Bounding H² instead of H: an Ising model with Dzyaloshinskii–Moriya terms on an open chain of three sites

Each site has a spin ½ with Pauli matrices X, Y, Z, and a string is a product of these. Enclose the lowest eigenvalue E₀ of
  (a) H = Z₁Z₂ + Z₂Z₃ + 2X₁Z₂ − 2Z₁X₂ + 2X₂Z₃ − 2Z₂X₃
  (b) H = 4Z₁Z₂ + 2Z₂Z₃ + X₁Z₂ − Z₁X₂ + X₂Z₃ − Z₂X₃

Bounds are rounded outwards (lower ones down, upper ones up). Percentages come from the rounded numbers as printed.

(a) A sum Σ aP of mutually anticommuting strings squares to Σ a², so it is at least −√(Σ a²). Splitting the terms into such groups,
  −2Z₁X₂ − 2Z₂X₃ + Z₂Z₃ ≥ −√(4 + 4 + 1) = −3
  2X₁Z₂ + Z₁Z₂ + 2X₂Z₃ ≥ −√(4 + 1 + 4) = −3
and E₀ ≥ −6.

In H², only commuting pairs leave cross terms:
  2(Z₁Z₂)(Z₂Z₃) = 2Z₁Z₃
  2(Z₁Z₂)(−2Z₂X₃) = −4Z₁X₃
  2(Z₂Z₃)(2X₁Z₂) = 4X₁Z₃
  2(2X₁Z₂)(−2Z₁X₂) = −8Y₁Y₂
  2(2X₁Z₂)(−2Z₂X₃) = −8X₁X₃
  2(−2Z₁X₂)(2X₂Z₃) = −8Z₁Z₃
  2(2X₂Z₃)(−2Z₂X₃) = −8Y₂Y₃
So H² = 18 − 6Z₁Z₃ − 4Z₁X₃ + 4X₁Z₃ − 8Y₁Y₂ − 8X₁X₃ − 8Y₂Y₃.

Grouping again,
  −8Y₁Y₂ − 8X₁X₃ − 4Z₁X₃ ≤ √(64 + 64 + 16) = 12
  4X₁Z₃ − 6Z₁Z₃ − 8Y₂Y₃ ≤ √(16 + 36 + 64) = 2√29
Thus H² ≤ 30 + 2√29 and E₀ ≥ −6.3852.

Squaring once more helps. B = H² − 18 has B² = 260,
so B ≤ 2√65 and E₀ ≥ −5.8417.

For an upper bound, take the state (unnormalized, with Z = 1 on ↑):
  4|↑↑↓⟩ − 6|↑↓↑⟩ + 6|↑↓↓⟩ + 4|↓↑↑⟩ − 6|↓↓↑⟩ + 3|↓↓↓⟩ on sites 1, 2 and 3, with ⟨X₁Z₂⟩ = −108/149, ⟨Z₁X₂⟩ = 96/149, ⟨Z₁Z₂⟩ = ⟨Z₂Z₃⟩ = −27/149, ⟨X₂Z₃⟩ = −96/149, ⟨Z₂X₃⟩ = 108/149
This gives ⟨H⟩ = −27/149 − 27/149 + 2·(−108/149) − 2·(96/149) + 2·(−96/149) − 2·(108/149) = −870/149 ≤ −5.8389.

Hence −5.8417 ≤ E₀ ≤ −5.8389, a gap of 0.048% of the trial energy's depth below the spectrum's mean (at 0). Numerically (uncertified) E₀ ≈ −5.84162, so the upper bound has 97% of the slack.

(b) Grouping the terms,
  −Z₁X₂ − Z₂X₃ + 2Z₂Z₃ ≥ −√(1 + 1 + 4) = −√6
  X₁Z₂ + 4Z₁Z₂ + X₂Z₃ ≥ −√(1 + 16 + 1) = −3√2
and E₀ ≥ −3√2 − √6 ≥ −6.6922.

The cross terms are
  2(4Z₁Z₂)(2Z₂Z₃) = 16Z₁Z₃
  2(4Z₁Z₂)(−Z₂X₃) = −8Z₁X₃
  2(2Z₂Z₃)(X₁Z₂) = 4X₁Z₃
  2(X₁Z₂)(−Z₁X₂) = −2Y₁Y₂
  2(X₁Z₂)(−Z₂X₃) = −2X₁X₃
  2(−Z₁X₂)(X₂Z₃) = −2Z₁Z₃
  2(X₂Z₃)(−Z₂X₃) = −2Y₂Y₃
So H² = 24 + 14Z₁Z₃ − 8Z₁X₃ + 4X₁Z₃ − 2Y₁Y₂ − 2X₁X₃ − 2Y₂Y₃.

Grouping again,
  −2Y₁Y₂ − 2X₁X₃ + 4X₁Z₃ ≤ √(4 + 4 + 16) = 2√6
  −8Z₁X₃ + 14Z₁Z₃ − 2Y₂Y₃ ≤ √(64 + 196 + 4) = 2√66
Thus H² ≤ 24 + 2√6 + 2√66 and E₀ ≥ −6.7192.

Squaring once more helps. B = H² − 24 has B² = 288,
so B ≤ 12√2 and E₀ ≥ −6.4009.

For an upper bound, take the state:
  |↑↑↓⟩ − 3|↑↓↑⟩ + |↑↓↓⟩ − |↓↑↑⟩ − 5|↓↑↓⟩ on sites 1, 2 and 3, with ⟨X₁Z₂⟩ = −10/37, ⟨Z₁X₂⟩ = 2/37, ⟨Z₁Z₂⟩ = −35/37, ⟨X₂Z₃⟩ = −2/37, ⟨Z₂X₃⟩ = 16/37, ⟨Z₂Z₃⟩ = −33/37
This gives ⟨H⟩ = 4·(−35/37) + 2·(−33/37) − 10/37 − 2/37 − 2/37 − 16/37 = −236/37 ≤ −6.3783.

Hence −6.4009 ≤ E₀ ≤ −6.3783, a gap of 0.35% of the trial energy's depth below the spectrum's mean (at 0). Numerically E₀ ≈ −6.4008, so the upper bound has over 99% of the slack.